Replacing the long-range repulsion in tropone by a short-range lower bound

The molecule is C₇H₆O, with the SMILES O=C1C=CC=CC=C1. Its eight heavy atoms, numbered in that order, have one π orbital each, and the eight bonds are 1–2–…–8 and 2–8. The Hamiltonian is H = −t Σ hᵢⱼ + Σ εᵢnᵢ + U Σ nᵢ↑nᵢ↓ + Σ Vᵢⱼ(nᵢ − 1)(nⱼ − 1), where hᵢⱼ = Σσ (c†ᵢσ cⱼσ + h.c.) hops along a bond. Here t = 2.4 eV and U = 11.26 eV. The site energy εᵢ is −4 eV on oxygen 1, and 0 elsewhere. The geometry is idealized as flat, with bonds of 1.4 Å, regular rings and radial bonds from the rings. The last sum has each pair of atoms once. At r Å apart, Vᵢⱼ is Ohno's form U/√(1 + (Ur/14.4)²) rounded to 0.01 eV, which at the shortest distances gives 7.59 eV at 1.40 Å, 5.35 eV at 2.37 Å and 5.09 eV at 2.523 Å.

E₀ is the lowest energy of this finite Pariser–Parr–Pople model with eight π electrons. How much of the repulsion can a short-range model keep, while staying below it as an operator?

Bounds are rounded outwards (lower ones down, upper ones up), and the uniform repulsion W is rounded down. Errors come from the printed numbers.

Up to one-body terms the repulsion is ½Σᵢⱼ Vᵢⱼnᵢnⱼ, with Vᵢᵢ = U. Its rows for inequivalent atoms are:
atom 1: 11.26, 7.59, 5.35, 3.66, 3.06, 3.06, 3.66, 5.35
atom 2: 7.59, 11.26, 7.59, 5.09, 4.24, 4.24, 5.09, 7.59
atom 3: 5.35, 7.59, 11.26, 7.59, 5.09, 4.24, 4.24, 5.09
atom 4: 3.66, 5.09, 7.59, 11.26, 7.59, 5.09, 4.24, 4.24
atom 5: 3.06, 4.24, 5.09, 7.59, 11.26, 7.59, 5.09, 4.24

Put xᵢ = nᵢ − ρᵢ, with ρ = (1.52, 0.74, 0.94, 0.96, 0.97, 0.97, 0.96, 0.94) rounded from the symmetry-averaged density of H's numerical ground state and adjusted so that Σxᵢ = 0; all eigenvalues below are on such neutral vectors. If V − W is positive semidefinite on them, dropping ½x·(V − W)x can only lower the energy. This is Onsager's argument, and it leaves the repulsion W and a one-body potential. The simpler model's ground state, tried in the full H, also gives an upper bound. A uniform on-site W can be as large as V's least eigenvalue, 1.948 eV, whose charge pattern is (0.15, −0.63, 0.44, −0.29, 0.09, 0.09, −0.29, 0.44). With W = 1.94 eV, the dropped term's mean in H's numerical ground state is spread over V's eigenvectors as follows.

eigenvalue v | ⟨x²⟩ along it | ½(v − 1.94)⟨x²⟩
1.948 | 0.6845 | 0.003
2.043 | 0.7860 | 0.040
3.438 | 0.4987 | 0.374
3.997 | 0.4902 | 0.504
5.871 | 0.2856 | 0.561
10.819 | 0.1494 | 0.663
13.160 | 0.1419 | 0.796

A small semidefinite program then chooses, for each of three ranges, a W that is positive semidefinite on neutral vectors and makes that mean nearly least, and V − W ⪰ 0 is checked exactly after rounding. The table has one entry of each symmetry class where some W isn't 0.

atom or pair | V | W on-site | W up to one bond | W up to two bonds
1 | 11.26 | 6.34 | 6.04 | 7.60
2 | 11.26 | 0.63 | 2.23 | 6.29
3 | 11.26 | 3.02 | 4.65 | 6.99
4 | 11.26 | 1.56 | 6.37 | 7.01
5 | 11.26 | 2.09 | 4.03 | 6.74
1–2 | 7.59 | 0 | 0.52 | 3.38
2–3 | 7.59 | 0 | 0.54 | 3.09
3–4 | 7.59 | 0 | 2.37 | 3.35
4–5 | 7.59 | 0 | 1.95 | 3.44
5–6 | 7.59 | 0 | 0.85 | 3.08
1–3 | 5.35 | 0 | 0 | 1.79
2–4 | 5.09 | 0 | 0 | 0.54
3–5 | 5.09 | 0 | 0 | 0.85
3–8 | 5.09 | 0 | 0 | 0.83
4–6 | 5.09 | 0 | 0 | 0.94

Each interacting model's energy is certified by Cholesky factorization in every spin sector, in about 2.5 s. The best determinant found gives −20.943 eV, which is 1.108 eV above the last row's upper bound. Errors are measured from that bound, as shares of this correlation energy.

W | largest eigenvalue of V − W | dropped term's mean in H's state | Σ⟨nᵢ↑nᵢ↓⟩ in the simpler model | E₀ ≥ | E₀ ≤ | lower bound's error
none (Hartree) | 13.16 | 5.887 | 2.05 | −29.015 | −20.630 | 629%
uniform on-site | 11.22 | 2.941 | 1.87 | −25.454 | −21.434 | 307%
on-site | 10.58 | 2.253 | 1.87 | −24.731 | −21.469 | 242%
up to one bond | 7.78 | 0.852 | 1.77 | −22.999 | −21.931 | 86%
up to two bonds | 1.59 | 0.162 | 1.71 | −22.220 | −22.045 | 15%
all of V | 0.00 | 0.000 | 1.70 | −22.052 | −22.051 | –

Cutting V off in the fluctuations x, while keeping the one-body potential, isn't safe. Taking U alone or U and the bonds' Vᵢⱼ as W leaves least eigenvalues of −9.31 and −9.92 eV in V − W, and gives energies of about −13.959 and −24.367 eV, the first of which is above E₀.